Spin conditions in density-matrix bounds: ScCl, (8e, 9o)

The bond length is set to 2.29 Å. H is the Coulomb Hamiltonian of 8 electrons in the 9 natural orbitals of a CASSCF/def2-SVP solution, averaged equally over ³A₁ and ¹A₁, with 15 inner orbitals (9 a₁, 3 b₁, 3 b₂) kept full. This finite model is defined by its integrals in double precision, and its lower bounds say nothing about the continuum.

Orbitals (C2v labels; outer means beyond the valence shells):
1 (b₁), 2 (b₂): Cl 3pπ
3 (a₁): Cl 3pσ
4 (a₁): Sc 3dδ
5 (a₁): Sc 4sσ
6 (b₁), 7 (b₂): outer Cl dπ
8 (a₁): outer Cl dσ
9 (a₂): outer Cl dδ

The determinant Φ with occupations |222110000⟩ and unpaired spins up lies at −1219.0844 hartree. E is H's lowest triplet eigenvalue, in millihartree (mEh) from there, and −E will be called the correlation energy. How much does each way of imposing the spin tighten the lower bound, and can the bounds order the triplet and the singlet of this H?

Energy bounds are rounded outwards (lower ones down, upper ones up). The gaps and percentages that follow come from the printed numbers.

⟨H⟩ is linear in the one- and two-electron density matrices (the moments), so its minimum under conditions that every state obeys is a lower bound, here certified in interval arithmetic. The minimizing moments are called the optimum. With annihilators a, occupations n = a†a and their total N, ⟨B†B⟩ ≥ 0 for any linear combination B of monomials aa (D), a†a† (Q) or a†a (G). For aaa (T1) or a†aa (T2), the three-electron terms cancel in ⟨B†B + BB†⟩ ≥ 0. T2′ is ⟨B†B + CC†⟩ ≥ 0, where C is of type a†aa and B adds single annihilators to it.

Full CI (1,856 ³A₁ functions) gives a state Ψ with the leading weights |222110000⟩ 0.972, |121111010⟩ 0.0036, |211110110⟩ 0.0036, |112111100⟩ 0.0027, |220110020⟩ 0.0024, |211111001⟩ 0.0021 and occupations 1.983, 1.983, 1.976, 1.000, 1.000, 0.016, 0.016, 0.015, 0.011. Ψ proves E ≤ −65.185 and is numerically exact, so a lower bound's gap to that is its own slack. The lowest singlet (¹A₁, led by |222110000⟩ 0.962, |222200000⟩ 0.0047) is at most −49.446, the lowest quintet (⁵A₁, led by |122111000⟩ 0.482, |212110100⟩ 0.482) is at most 676.6 and the lowest septet (⁷B₂, led by |121111100⟩ 0.970, |112111010⟩ 0.012) is at most 1418.5.

With only ⟨X(N − 8)⟩ = 0, for X = 1 or a†a, every spin is admitted. ⟨X(S_z − 1)⟩ = 0 admits every S ≥ 1. ⟨S²⟩ = 2 on spin-averaged moments admits mixtures, such as 2/3 singlet and 1/3 quintet (2/3×0 + 1/3×6 = 2). Those trial states give 2/3×(−49.446) + 1/3×676.6 ≈ 192.6, which is above E, so this mixture does no harm. One can also fix ⟨S²⟩ together with any S_z of the triplet. In the top component, S_z = 1, which is Ψ's and has 5 ↑ and 3 ↓ electrons, ⟨S₋S₊⟩ = 2 − 1×2 = 0, so ⟨XS₊⟩ = 0 as well.

Lower bounds on E, with gaps over the correlation energy (– was not run):
imposed | moments | DQG | DQG+T1 | DQG+T1+T2′ | seconds | ⟨S²⟩ at DQG
no spin | 498 | −77.27 (19%) | −71.61 (9.9%) | −65.302 (0.18%) | 0.2/0.4/3.9 | 2.01
S², averaged | 498 | −77.27 (19%) | −71.61 (9.9%) | −65.302 (0.18%) | 0.2/0.5/3.8 | 2.00
S_z = 1 alone | 1,279 | −76.74 (18%) | −69.09 (6.0%) | – | 1.5/2.8 | 2.00
S², S_z = 0 | 1,279 | −77.21 (18%) | −71.47 (9.6%) | – | 1.4/2.9 | 2.00
S², S_z = 1, S₊ | 1,279 | −76.72 (18%) | −69.05 (5.9%) | −65.290 (0.16%) | 1.3/2.7/21 | 2.00

The top component closes 4.6% of the averaged DQG gap.

Even in the top component, the DQG optimum violates T1, for example on orbitals 1, 2 [Cl 3pπ] and 9 [outer Cl dδ]. For B = a₉↑a₂↑a₁↑ (braces are anticommutators), {B†, B} = n₁↑n₂↑n₉↑ + (1−n₁↑)(1−n₂↑)(1−n₉↑) = 1 − n₁↑ − n₂↑ − n₉↑ + n₁↑n₂↑ + n₁↑n₉↑ + n₂↑n₉↑ has the mean 0.001 in Ψ, but −0.002 in that optimum. Alone, this inequality gives E ≥ −76.55, closing 1.5% of the gap.

There too, the DQG optimum violates T2, for example on orbitals 1, 2 [Cl 3pπ], 3 [Cl 3pσ], 7 [outer Cl dπ] and 9 [outer Cl dδ]. Take B₁ = a†₉↓a₃↑a₂↑ and B₂ = a†₁↓a₇↑a₂↑.
rounded mean of | Ψ | DQG
{B₁†, B₁} = n₂↑n₃↑(1−n₉↓) + (1−n₂↑)(1−n₃↑)n₉↓ = n₉↓ + n₂↑n₃↑ − n₂↑n₉↓ − n₃↑n₉↓ | 0.9790 | 0.9818
{B₂†, B₂} = (1−n₁↓)n₂↑n₇↑ + n₁↓(1−n₂↑)(1−n₇↑) | 0.0034 | 0.0000
{B₁†, B₂} = [n₂↑ + (1−n₂↑)]a†₁↓a†₃↑a₉↓a₇↑ = a†₁↓a†₃↑a₉↓a₇↑ | −0.0258 | −0.0378
In the last column B₂ has a mean square of about zero, which by Cauchy–Schwarz leaves no room for such a cross term. For B = B₁ + 16B₂, ⟨B†B + BB†⟩ = 0.9818 + 256×0.0000 − 32×0.0378 = −0.2278, against 1.0238 in Ψ. Alone, this 2×2 block gives E ≥ −76.67, closing 0.4% of the gap.

With averaged moments, the DQG optimum violates T1, for example on orbitals 1, 2 [Cl 3pπ] and 9 [outer Cl dδ]. For B = a₉↑a₂↑a₁↑, {B†, B} = n₁↑n₂↑n₉↑ + (1−n₁↑)(1−n₂↑)(1−n₉↑) = 1 − n₁↑ − n₂↑ − n₉↑ + n₁↑n₂↑ + n₁↑n₉↑ + n₂↑n₉↑ has the mean 0.001 in the averaged Ψ, but −0.002 in that optimum.

The singlet is bounded with averaged moments and ⟨S²⟩ = 0. With the top component's bounds and the two trial energies, that encloses its height above the triplet.
conditions | singlet ≥ | at least | at most
DQG | −61.77 | −61.77 − (−65.185) = 3.415 | −49.446 − (−76.72) = 27.274
DQG+T1 | −55.51 | −55.51 − (−65.185) = 9.675 | −49.446 − (−69.05) = 19.604
DQG+T1+T2′ | −49.566 | −49.566 − (−65.185) = 15.619 | −49.446 − (−65.290) = 15.844
DQG proves that the triplet is the lower of the two in these orbitals, and the last rung pins the splitting to a width of 0.225, or 1.4% of the trial energies' difference.